Intermediate Hamiltonians for a well behind a barrier

In the continuum in three dimensions, H = −∇² + V(r) (ħ = 1, mass ½), with V(r) = 40(r² − 2)e^(−r²/2). Bound the lowest level E with ℓ = 0 and with ℓ = 1, by splitting off a solvable Coulomb Hamiltonian H₀ and projecting the rest on N functions. Errors, in brackets, are relative to the binding energy.

Bounds are rounded outwards (lower ones down, upper ones up), and the Sturmians' κ and Z in the safe direction. Errors come from the printed numbers.

Write H = H₀ + W with W > 0. By Cauchy–Schwarz, W ≥ Σ|i⟩(B⁻¹)ᵢⱼ⟨j| for any N functions, where Bᵢⱼ = ⟨i|1/W|j⟩. Bazley takes H₀'s lowest eigenstates, so the levels are bounded below by those of an N×N matrix, but capped at the first level of H₀ that is left out. Ritz's upper bound uses ⟨i|W|j⟩ in place of B⁻¹. Integrals and eigenvalues are enclosed in interval arithmetic, and errors are measured from the middle of a validated node count's interval. The tables give that matrix's lowest eigenvalue, the cap, and the resulting bounds.

For ℓ = 0, −54.6176674 < E < −54.6176673, and the next level is between −25.00 and −24.99. The base potential −34/r leaves W = 34/r + 40(r² − 2)e^(−0.5r²). H₀'s levels begin −289, −72.25 and −289/9, and its first two reduced radial functions are r e^(−17r) and (1 − 17r/2)r e^(−17r/2). In the first, ⟨1/W⟩ ≈ 0.00370344, whose inverse 270.019 replaces ⟨W⟩ ≈ 498.822. For N = 2, with normalized functions, B ≈ [[0.003703442, −0.003067124], [−0.003067124, 0.09377100]] and B⁻¹ ≈ [[277.537, 9.07787], [9.07787, 10.9612]].
N | matrix's lowest | cap | lower | Ritz | lower, next level
1 | −18.98 | −72.25 | −72.3 (32%) | 210 (484%) | −72.3 (189%)
2 | −62.89 | −289/9 | −62.9 (15%) | −52.2 (4.4%) | −32.2 (29%)
3 | −59.17 | −289/16 | −59.2 (8.4%) | −53.4 (2.2%) | −28.0 (12%)
4 | −58.101 | −11.56 | −58.2 (6.6%) | −53.79 (1.5%) | −27.4 (9.6%)
6 | −57.49 | −289/49 | −57.5 (5.3%) | −53.96 (1.2%) | −27.3 (9.2%)
The cap sets the lower bound on E at N = 1.

The deeper base −100/r, tuned for N = 6, has the levels −2500, −625 and −2500/9. In its lowest state, ⟨1/W⟩ ≈ 0.000309971, whose inverse 3226.11 replaces ⟨W⟩ ≈ 4920.10. For N = 2, with normalized functions, B ≈ [[0.0003099713, −0.0001219870], [−0.0001219870, 0.001349026]] and B⁻¹ ≈ [[3345.15, 302.488], [302.488, 768.628]].
N | matrix's lowest | cap | lower | Ritz | lower, next level
1 | 726.1 | −625 | −625 (1040%) | 2421 (4530%) | −625 (2400%)
2 | 31.21 | −2500/9 | −278 (409%) | 78 (243%) | −278 (1010%)
3 | −44.20 | −625/4 | −157 (187%) | −36.7 (33%) | −157 (528%)
4 | −54.5661 | −100 | −100.0 (83%) | −53.85 (1.4%) | −100.0 (300%)
6 | −54.807 | −2500/49 | −54.81 (0.35%) | −54.49 (0.23%) | −51.1 (104%)
The cap sets the lower bound on E at N = 1, 2, 3 and 4.

Bound Coulomb states are not complete, but the Sturmians Sₙ, which are r e^(−κr) times Laguerre polynomials orthonormal in the weight 1/r, are. With a base −Z/r, they make H₀ + κ² diagonal, with entries 2κ(n + 1) − Z for n = 0, 1, …. Projecting W on Sₙ/r then proves E ≥ −κ² if that diagonal plus B⁻¹ is positive, and no omitted entry is negative. Any Z ≥ 34 keeps W positive, and Z is taken about as large as the omitted entries allow. The Ritz column uses its own κ, at which −κ² is its result. For N = 1, κ = 8.5 and Z = 34 give the entries −17 and 0, and B⁻¹ ≈ 22.2639 lifts the first to 5.3. For N = 2, κ = 7.403 and Z = 44 give the entries −29.194, −14.388 and 0.418. Then B ≈ [[0.03120037, −0.008425225], [−0.008425225, 0.04621186]], and the sum [[4.51655, 6.14602], [6.14602, 8.37199]] has determinant 0.039.
N | κ | Z | lower | Sturmian Ritz | time
1 | 8.5 | 34 | −72.3 (32%) | −36.9 (32%) | 0.1 s
2 | 7.403 | 44 | −54.81 (0.35%) | −52.2 (4.4%) | 0.2 s
3 | 7.3926 | 59 | −54.651 (0.061%) | −54.527 (0.17%) | 0.3 s
4 | 7.39059 | 73 | −54.6209 (0.0059%) | −54.545 (0.13%) | 0.5 s
6 | 7.390383 | 103 | −54.617761 (0.00017%) | −54.6154 (0.0042%) | 0.7 s
From below, three Sturmians beat the best result with six bound states.

For ℓ = 1, −38.736739 < E < −38.736738, and the next level is between −11.93 and −11.92. With the base −34/r, H₀'s levels begin −72.25, −289/9 and −289/16, and its first two reduced radial functions are r²e^(−17r/2) and (1 − 17r/6)r²e^(−17r/3). In the first, ⟨1/W⟩ ≈ 0.0570744, whose inverse 17.5210 replaces ⟨W⟩ ≈ 72.24005. For N = 2, with normalized functions, B ≈ [[0.05707439, −0.08783236], [−0.08783236, 0.3161324]] and B⁻¹ ≈ [[30.6077, 8.50385], [8.50385, 5.52589]].
N | matrix's lowest | cap | lower | Ritz | lower, next level
1 | −54.73 | −289/9 | −54.8 (41%) | −0.009 (99.98%) | −32.2 (170%)
2 | −45.47 | −289/16 | −45.5 (17%) | −36.0 (7.1%) | −22.8 (91%)
3 | −42.801 | −11.56 | −42.9 (11%) | −37.4 (3.5%) | −22.8 (91%)
4 | −41.84 | −289/36 | −41.9 (8.2%) | −37.89 (2.2%) | −22.6 (90%)
6 | −41.11 | −289/64 | −41.2 (6.4%) | −38.15 (1.5%) | −22.4 (88%)

The deeper base −99/r, tuned for N = 6, has the levels −9801/16, −272.25 and −9801/64. In its lowest state, ⟨1/W⟩ ≈ 0.001130319, whose inverse 884.706 replaces ⟨W⟩ ≈ 1146.10. For N = 2, with normalized functions, B ≈ [[0.00113032, −0.000459324], [−0.000459324, 0.00324576]] and B⁻¹ ≈ [[938.686, 132.838], [132.838, 326.893]].
N | matrix's lowest | cap | lower | Ritz | lower, next level
1 | 272.1 | −272.25 | −273 (605%) | 534 (1480%) | −273 (2190%)
2 | 0.46 | −9801/64 | −154 (298%) | 21.8 (156%) | −154 (1190%)
3 | −36.15 | −98.01 | −98.1 (153%) | −33.6 (13%) | −98.1 (723%)
4 | −38.7263 | −68.0625 | −68.1 (76%) | −38.688 (0.13%) | −68.1 (471%)
6 | −38.73816 | −9801/256 | −38.7382 (0.0038%) | −38.7327 (0.010%) | −38.3 (221%)
The cap sets the lower bound on E at N = 1, 2, 3 and 4.

With Sturmians, the entries are 2κ(n + 2) − Z. For N = 1, κ = 6.29 and Z = 37.7 give the entries −12.54 and 0.04, and B⁻¹ ≈ 12.5457 lifts the first to 0.0057. For N = 2, κ = 6.243 and Z = 49 give the entries −24.028, −11.542 and 0.944. Then B ≈ [[0.03898154, −0.01045055], [−0.01045055, 0.04503408]], and the sum [[3.32699, 6.34796], [6.34796, 12.1365]] has determinant 0.081.
N | κ | Z | lower | Sturmian Ritz | time
1 | 6.29 | 37.7 | −39.57 (2.2%) | −31.9 (18%) | 90 ms
2 | 6.243 | 49 | −38.98 (0.63%) | −38.27 (1.2%) | 0.2 s
3 | 6.2257 | 62 | −38.760 (0.060%) | −38.34 (1.0%) | 0.5 s
4 | 6.22434 | 74 | −38.7425 (0.015%) | −38.687 (0.13%) | 0.6 s
6 | 6.223902 | 99 | −38.73696 (0.00057%) | −38.7294 (0.019%) | 1 s
From below, six Sturmians beat the best result with six bound states.